Bazley's bounds for two electrons on a 3-sphere

Two electrons on the surface of a 3-sphere in ℝ⁴ have H = −½(∇₁² + ∇₂²) + V, with V = 0.8/r along the chord r, for unit radius. For a radius of 0.8 bohr the energy is E/0.64 hartree. E is the second level of symmetry ³Dᵉ, whose states are functions of r times x₁y₁ − x₂y₂.

Bounds are rounded outwards (lower ones down, upper ones up). Gaps and other percentages come from the printed numbers.

Write the state as f(r) times the free state with orbital momenta 0 and 2. On f, H = 4 + K + V, and means ⟨…⟩ have the weight r⁴(4 − r²)^(3/2) on [0, 2]. Here Krᵏ = ¼k(k + 8) rᵏ − k(k + 3) rᵏ⁻², so Kr² = −10 + 5r² and Kr⁴ = −28r² + 12r⁴. ⟨Krᵏ⟩ = 0 and ⟨r⟩ = μ = (4096/945)/π ≈ 1.379680 give ⟨r⁻¹⟩ = (9/16)μ, ⟨r²⟩ = 2, ⟨r³⟩ = (24/11)μ, ⟨r⁴⟩ = 14/3, ⟨r⁵⟩ = (768/143)μ, ⟨r⁶⟩ = 12, ⟨r⁷⟩ = (2048/143)μ, ⟨r⁸⟩ = 33 and ⟨r⁹⟩ = (98304/2431)μ.

K has eigenfunctions f₀ = 1, f₁ = 1 − (1/2)r² and f₂ = 1 − (6/5)r² + (3/10)r⁴, at 0, 5 and 12, and ⟨f₁²⟩ = ⟨1 − r² + (1/4)r⁴⟩ = 1 − 2 + 7/6 = 1/6 and ⟨f₂²⟩ = ⟨1 − (12/5)r² + (51/25)r⁴ − (18/25)r⁶ + (9/100)r⁸⟩ = 1 − 24/5 + 238/25 − 216/25 + 297/100 = 1/20. If P projects on the first n, Schwarz's inequality gives Bazley's V ≥ P(PV⁻¹P)⁻¹P. K plus this smaller operator is an n × n matrix with all other levels untouched, so its levels are lower bounds. V⁻¹ = r/0.8 needs
⟨f₀|r|f₀⟩ = ⟨r⟩ = μ
⟨f₀|r|f₁⟩ = ⟨r − (1/2)r³⟩ = μ − (12/11)μ = −(1/11)μ
⟨f₁|r|f₁⟩ = ⟨r − r³ + (1/4)r⁵⟩ = μ − (24/11)μ + (192/143)μ = (23/143)μ
⟨f₀|r|f₂⟩ = ⟨r − (6/5)r³ + (3/10)r⁵⟩ = μ − (144/55)μ + (1152/715)μ = −(1/143)μ
⟨f₁|r|f₂⟩ = ⟨r − (17/10)r³ + (9/10)r⁵ − (3/20)r⁷⟩ = μ − (204/55)μ + (3456/715)μ − (1536/715)μ = −(17/715)μ
⟨f₂|r|f₂⟩ = ⟨r − (12/5)r³ + (51/25)r⁵ − (18/25)r⁷ + (9/100)r⁹⟩ = μ − (288/55)μ + (39168/3575)μ − (36864/3575)μ + (221184/60775)μ = (2887/60775)μ.
Normalized, V⁻¹ ≈ [[1.725, −0.3840, −0.05393], [−0.3840, 1.664, −0.4492], [−0.05393, −0.4492, 1.638]], which is inverted before rounding.
For n = 2, inverting and adding K gives [[0.6113, 0.1410], [0.1410, 5.6334]], with second eigenvalue 3.12235 + √(2.51105² + 0.1410²) ≈ 5.637 < 12, so E − 4 ≥ 5.637.
For n = 3, inverting and adding K gives [[0.617, 0.160, 0.064], [0.160, 5.690, 0.194], [0.064, 0.194, 12.666]], with second eigenvalue 5.690 < 21, so E − 4 ≥ 5.689.

From above, ⟨1/r − (1/2)r⟩ = (9/16)μ − (1/2)μ = (1/16)μ and ⟨1/r − r + (1/4)r³⟩ = (9/16)μ − μ + (6/11)μ = (19/176)μ give the Ritz matrix [[0.621, 0.169], [0.169, 5.715]], with second eigenvalue 3.168 + √(2.547² + 0.169²) ≈ 5.721. Here are the bounds on E − 4, with gaps relative to V's shift of this level, about 0.710.
n | lower | upper | gap
2 | 5.637 | 5.721 | 12%
3 | 5.689 | 5.712 | 3.2%
4 | 5.7019 | 5.7106 | 1.2%
8 | 5.70934 | 5.71020 | 0.12%
16 | 5.710109 | 5.710182 | 0.010%
32 | 5.7101753 | 5.7101808 | 0.00077%
The last step divides the gap by 0.010/0.00077 ≈ 13 ≈ 2^3.7, and 98% of the rest is the lower bound's, measured from the middle of the final enclosure. Even functions miss the cusp f′(0)/f(0) = 1/5. Inner projections and Rayleigh–Ritz on 6 powers of r, odd ones included (20 ms), give 5.7101806674 ≤ E − 4 ≤ 5.7101806756. Altogether 9.7101806674 ≤ E ≤ 9.7101806756.